Stacking of close-packed layers, with V₂, V₃, V₄, V₅ and V₆

An infinite stack of close-packed layers has each layer in position A, B or C, unlike the one below. Let δₖ be 1 if layers i − k and i have the same position, and 0 otherwise. The energy is the sum over i of w = V₂δ₂ + V₃δ₃ + V₄δ₄ + V₅δ₅ + V₆δ₆. Bound the least energy per layer, E₀, over all sequences, for (V₂, V₃, V₄, V₅, V₆) = (3, 5, 2, 2, 2), (4, 4, 2, 3, 1) and (1, 1, 2, 2, 1).

Call a layer h if its two neighbours have the same position, and c otherwise. Then δ₂ = 1 after h, δ₃ = 1 after cc, δ₄ = 1 after chc, hch or hhh, δ₅ = 1 after ccch, cchh, chhc, hccc or hhcc and δ₆ = 1 after ccccc, cchcc, chcch, chchh, chhhc, hcchc, hchch, hchhh, hhchc, hhhch or hhhhh. A sequence is a walk v → v′ on 16 states, the last four symbols, and w(x) is the cost of appending x. For any function u, u(v′) − u(v) telescopes, so E₀ ≥ min [w + u(v′) − u(v)] over all steps. Any cycle's mean cost is an upper bound, and the best u reaches the minimum mean cycle.

For (3, 5, 2, 2, 2), no step is cheaper than appending c to hhhh, so E₀ ≥ 0. Let fₖ(v) = min [w + fₖ₋₁(v′)], with f₀ = 0, be the least cost of k steps from v.

v | w(c) | w(h) | f₁ | f₂ | f₃ | f₄
cccc | 7 | 5 | 5 | 7 | 12 | 14
ccch | 2 | 5 | 2 | 7 | 9 | 14
cchc | 7 | 5 | 5 | 7 | 12 | 16
cchh | 2 | 5 | 2 | 7 | 10 | 12
chcc | 7 | 5 | 5 | 9 | 12 | 16
chch | 2 | 5 | 2 | 7 | 11 | 15
chhc | 7 | 5 | 5 | 8 | 10 | 15
chhh | 2 | 5 | 2 | 5 | 12 | 14
hccc | 5 | 5 | 5 | 7 | 12 | 14
hcch | 4 | 5 | 4 | 7 | 11 | 15
hchc | 5 | 7 | 5 | 9 | 14 | 17
hchh | 2 | 7 | 2 | 7 | 10 | 12
hhcc | 7 | 3 | 3 | 7 | 10 | 14
hhch | 4 | 3 | 3 | 5 | 10 | 13
hhhc | 7 | 7 | 7 | 10 | 12 | 17
hhhh | 0 | 7 | 0 | 7 | 10 | 12

Cutting the walk into free pieces of k steps gives E₀ ≥ min fₖ/k = 0, 5/2, 3, 3. Karp's algorithm finds the cycle (chh) = 9R, which gives E₀ ≤ 10/3, leaving gaps of 91%, 23%, 9.1%, 9.1%. Gaps are relative to the full range of the energy per layer, from the minimum to the maximum mean cycle, 11/3. Take u = min [fₖ − (10/3)k] over k = 0 to 4. Then no excess Δ = w + u(v′) − u(v) − 10/3 is negative:

v | u | Δ(c) | Δ(h)
cccc | 0 | 11/3 | 1/3
ccch | −4/3 | 0 | 5/3
cchc | 0 | 11/3 | 1/3
cchh | −4/3 | 0 | 4/3
chcc | 0 | 11/3 | 5/3
chch | −4/3 | 0 | 5/3
chhc | 0 | 10/3 | 0
chhh | −5/3 | 1/3 | 0
hccc | 0 | 5/3 | 1/3
hcch | 0 | 2/3 | 1/3
hchc | 0 | 5/3 | 7/3
hchh | −4/3 | 0 | 10/3
hhcc | −1/3 | 4 | 0
hhch | −5/3 | 7/3 | 0
hhhc | 0 | 10/3 | 2
hhhh | −10/3 | 0 | 11/3

Δ vanishes along hchh → chhc → hhch → hchh, which repeats (chh), the polytype 9R with layers ABCBCACAB, so E₀ = (2V₂ + V₄ + V₅)/3 = 10/3. No other cycle ties. A cheapest fault, …(chh) cchhchh (chh)…, pays 10/3 on chhc → hhcc and 1/3 on hcch → cchh, or 11/3 in all. Now vary V₅ alone. As E₀ is concave, certificates at the crossings and limits (not shown) prove the whole table.

a ground state | E₀ | range
(ccchh) = 5H | (16 + 5V₅)/5 | V₅ ≤ −9/5
(cchh) = 12R | (11 + 3V₅)/4 | −9/5 ≤ V₅ ≤ −1/5
(chh) = 9R | (8 + V₅)/3 | −1/5 ≤ V₅ ≤ 23/5
(cchch) = 15R | 21/5 | V₅ ≥ 23/5

For (4, 4, 2, 3, 1), no step is cheaper than appending c to hhhh, so E₀ ≥ 0.

v | w(c) | w(h) | f₁ | f₂ | f₃ | f₄
cccc | 5 | 7 | 5 | 9 | 14 | 17
ccch | 2 | 7 | 2 | 7 | 10 | 14
cchc | 5 | 6 | 5 | 8 | 12 | 17
cchh | 3 | 6 | 3 | 7 | 12 | 16
chcc | 7 | 5 | 5 | 8 | 13 | 16
chch | 2 | 5 | 2 | 6 | 11 | 14
chhc | 7 | 6 | 6 | 9 | 13 | 18
chhh | 1 | 6 | 1 | 6 | 11 | 15
hccc | 4 | 7 | 4 | 9 | 13 | 17
hcch | 3 | 7 | 3 | 8 | 11 | 15
hchc | 4 | 7 | 4 | 9 | 12 | 17
hchh | 3 | 7 | 3 | 8 | 12 | 16
hhcc | 7 | 4 | 4 | 7 | 12 | 15
hhch | 3 | 4 | 3 | 7 | 12 | 15
hhhc | 7 | 7 | 7 | 10 | 14 | 19
hhhh | 0 | 7 | 0 | 7 | 10 | 14

So E₀ ≥ min fₖ/k = 0, 3, 10/3, 7/2. Karp's algorithm finds the cycle (cchch) = 15R, which gives E₀ ≤ 4, leaving gaps of 133%, 33%, 22%, 17%. Gaps are relative to the full range, 3. Take u = min [fₖ − 4k] over k = 0 to 4. Then no excess Δ = w + u(v′) − u(v) − 4 is negative:

v | u | Δ(c) | Δ(h)
cccc | 0 | 1 | 1
ccch | −2 | 0 | 4
cchc | 0 | 1 | 0
cchh | −1 | 0 | 0
chcc | 0 | 3 | 0
chch | −2 | 0 | 2
chhc | 0 | 2 | 1
chhh | −3 | 0 | 1
hccc | 0 | 0 | 1
hcch | −1 | 0 | 3
hchc | 0 | 0 | 1
hchh | −1 | 0 | 1
hhcc | −1 | 4 | 0
hhch | −1 | 0 | 0
hhhc | 0 | 2 | 2
hhhh | −4 | 0 | 3

Δ vanishes along chch → hchc → chcc → hcch → cchc → chch, which repeats (cchch), the polytype 15R with layers ABCACBCABACABCB, so E₀ = (2V₂ + V₃ + 3V₄ + 2V₆)/5 = 4. No other cycle ties. A cheapest fault, …(cchch) ch (cchch)…, pays 1 on hchc → chch. Now vary V₄ alone.

a ground state | E₀ | range
(ch) = 4H | (5 + 2V₄)/2 | V₄ ≤ 3/4
(cchch) = 15R | (14 + 3V₄)/5 | 3/4 ≤ V₄ ≤ 13/4
(cch) = 6H | (11 + V₄)/3 | 13/4 ≤ V₄ ≤ 4
(c) = 3C | 5 | V₄ ≥ 4

For (1, 1, 2, 2, 1), no step is cheaper than appending c to hhhh, so E₀ ≥ 0.

v | w(c) | w(h) | f₁ | f₂ | f₃ | f₄
cccc | 2 | 3 | 2 | 4 | 6 | 8
ccch | 2 | 3 | 2 | 4 | 6 | 8
cchc | 2 | 3 | 2 | 4 | 6 | 8
cchh | 2 | 3 | 2 | 4 | 6 | 8
chcc | 3 | 2 | 2 | 4 | 6 | 8
chch | 2 | 2 | 2 | 3 | 5 | 7
chhc | 3 | 3 | 3 | 4 | 6 | 9
chhh | 1 | 3 | 1 | 3 | 5 | 7
hccc | 1 | 3 | 1 | 3 | 5 | 7
hcch | 3 | 3 | 3 | 5 | 7 | 9
hchc | 1 | 4 | 1 | 3 | 5 | 7
hchh | 2 | 4 | 2 | 5 | 6 | 8
hhcc | 3 | 1 | 1 | 4 | 6 | 8
hhch | 3 | 1 | 1 | 3 | 6 | 7
hhhc | 3 | 4 | 3 | 4 | 7 | 9
hhhh | 0 | 4 | 0 | 3 | 4 | 7

So E₀ ≥ min fₖ/k = 0, 3/2, 4/3, 7/4. Karp's algorithm finds the cycle (c) = 3C, which gives E₀ ≤ 2, leaving gaps of 100%, 25%, 33%, 13%. Gaps are relative to the full range, 2. Take u = min [fₖ − 2k] over k = 0 to 4. Then no excess Δ = w + u(v′) − u(v) − 2 is negative:

v | u | Δ(c) | Δ(h)
cccc | 0 | 0 | 1
ccch | 0 | 0 | 1
cchc | 0 | 0 | 0
cchh | 0 | 0 | 0
chcc | 0 | 0 | 0
chch | −1 | 0 | 1
chhc | 0 | 0 | 0
chhh | −1 | 0 | 0
hccc | −1 | 0 | 2
hcch | 0 | 1 | 1
hchc | −1 | 0 | 2
hchh | 0 | 0 | 1
hhcc | −1 | 1 | 0
hhch | −1 | 1 | 0
hhhc | 0 | 0 | 1
hhhh | −2 | 0 | 2

Δ vanishes along cccc → cccc, which repeats (c), the polytype 3C with layers ABC, so E₀ = V₃ + V₆ = 2. The only other such cycle, (chh) = 9R, shares no state with it, so there is no residual entropy. Now vary V₅ alone.

a ground state | E₀ | range
(ccchh) = 5H | (4 + 5V₅)/5 | V₅ ≤ −1/5
(cchh) = 12R | (3 + 3V₅)/4 | −1/5 ≤ V₅ ≤ 7/5
(chh) = 9R | (4 + V₅)/3 | 7/5 ≤ V₅ ≤ 2
(c) = 3C | 2 | V₅ ≥ 2